Free energy of a spin-1/2 Heisenberg cluster on a ring of 7

Quantum spins a, b, c, d, e, f, g of size 1/2 have H = ΣJ S·S′ = a·b + a·g + b·c + c·d + d·e + e·f + f·g. With ħ and Boltzmann's constant 1, bound F = −T ln Z at T = 1.

Bounds are rounded outwards (lower ones down, upper ones up), and the gaps between them come from the printed numbers.

There are 2⁷ = 128 states. With X = S(S + 1) = 3/4, the means mₙ of Hⁿ over them are m₁ = 0, m₂ = ΣJ²XX′/3 = (7×(3/4)²)/3 = 21/16 and, with no triangles, m₃ = −ΣJ³XX′/6 = −(7×(3/4)²)/6 = −21/32. Exact integer traces give the next ones as 1113/256, −1575/256, 93933/4096, −408891/8192.

Adding angular momenta, b·(a + c) ≥ −1, g·(a + f) ≥ −1, d·(c + e) ≥ −1 and e·f ≥ −3/4, so H ≥ −15/4. Parallel spins give the ceiling 7/4.

Z/128 is the mean over the spectrum of φ(x) = exp(−x), whose derivatives alternate in sign. A Gauss, Radau or Lobatto rule replaces the spectrum by a few weighted nodes with the same first K moments. It fixes none, one or both of those two ends as nodes, and the others are the roots of an orthogonal polynomial. By Hermite's remainder it overestimates Z if it has a node at −15/4, and otherwise underestimates it.
K = 2: Radau gives (7/82) φ(−15/4) + (75/82) φ(7/20) ≈ 3.630 + 0.645, so F ≥ −6.305.
   Radau gives (7/10) φ(−3/4) + (3/10) φ(7/4) ≈ 1.482 + 0.052, so F ≤ −5.279.
K = 3: Lobatto gives (7/198) φ(−15/4) + (112/153) φ(−3/8) + (87/374) φ(7/4) ≈ 1.503 + 1.065 + 0.040, so F ≥ −5.811.
   Gauss, from the roots of 16x² + 8x − 21, gives 0.3934 φ((−1 − √22)/4) + 0.6066 φ((−1 + √22)/4) ≈ 1.632 + 0.241, so F ≤ −5.479.
K = 4: Radau, from the roots of 464x² − 48x − 511, gives (49/3097) φ(−15/4) + 0.4881 φ(−0.9990) + 0.4961 φ(1.102) ≈ 0.673 + 1.325 + 0.165, so F ≥ −5.624.
   Radau, from the roots of 48x² + 80x − 21, gives 0.2211 φ((−10 − √163)/12) + 0.6210 φ((−10 + √163)/12) + (3/19) φ(7/4) ≈ 1.474 + 0.493 + 0.027, so F ≤ −5.542.
K = 5: Lobatto, from the roots of 944x² + 928x − 655, gives (77/9140) φ(−15/4) + 0.31403 φ(−1.4587) + 0.5462025 φ(0.4756629) + (507/3860) φ(7/4) ≈ 0.3582 + 1.3504 + 0.3395 + 0.0228, so F ≥ −5.581.
   Gauss, from the roots of 112x³ + 152x² − 295x − 126, gives 0.1190 φ(−2.292) + 0.5231 φ(−0.3747) + 0.3579 φ(1.310) ≈ 1.177 + 0.761 + 0.097, so F ≤ −5.562.
K = 6: Radau, from the roots of x³ + 0.6212x² − 2.558x − 0.3145, gives 0.004477 φ(−15/4) + 0.1835 φ(−1.888) + 0.5062 φ(−0.1201) + 0.3058 φ(1.387) ≈ 0.190 + 1.212 + 0.571 + 0.076, so F ≥ −5.570.
   Radau, from the roots of 7744x³ + 19568x² − 5300x − 12675, gives 0.073409 φ(−2.5429) + 0.4100 φ(−0.7943) + 0.4169 φ(0.8103) + 0.09972 φ(7/4) ≈ 0.9335 + 0.9073 + 0.1854 + 0.0173, so F ≤ −5.566.

Twenty traces took <0.01 s. Gaps are relative to −T ln 128 − F, which is 0.715 at the last row's midpoint.
K | F ≥ | F ≤ | gap
6 | −5.5698 | −5.5666 | 0.45%
7 | −5.56785 | −5.56738 | 0.066%
8 | −5.567574 | −5.567509 | 0.0091%
9 | −5.5675254 | −5.5675196 | 0.00081%
10 | −5.56752136 | −5.56752080 | 7.8×10⁻⁵%
For the lower bound at K = 6, the bond-by-bond floor −21/4 gives −5.5732, and the floor −2.86 from a certified diagonalization gives −5.5680.

The susceptibility has χT = tr M²e^(−H/T)/Z, with M = ΣSᶻ. The same rules bound that trace, on the spectrum weighted by M², and it is divided by the opposite bound on Z. The mean of M² over all states is ΣX/3 = 7/4, that of M²H is (2/9)ΣJXX′ = 7/8, and higher powers of H give 147/64, 119/64, 5999/1024, 7497/2048. With K = 12:
T | F ≥ | F ≤ | χT ≥ | χT ≤
4 | −19.579 | −19.578 | 1.532 | 1.533
2 | −10.055 | −10.054 | 1.322 | 1.323
1 | −5.568 | −5.567 | 0.956 | 0.957
1/2 | −3.765 | −3.764 | 0.512 | 0.513
1/4 | −3.214 | −3.213 | 0.280 | 0.286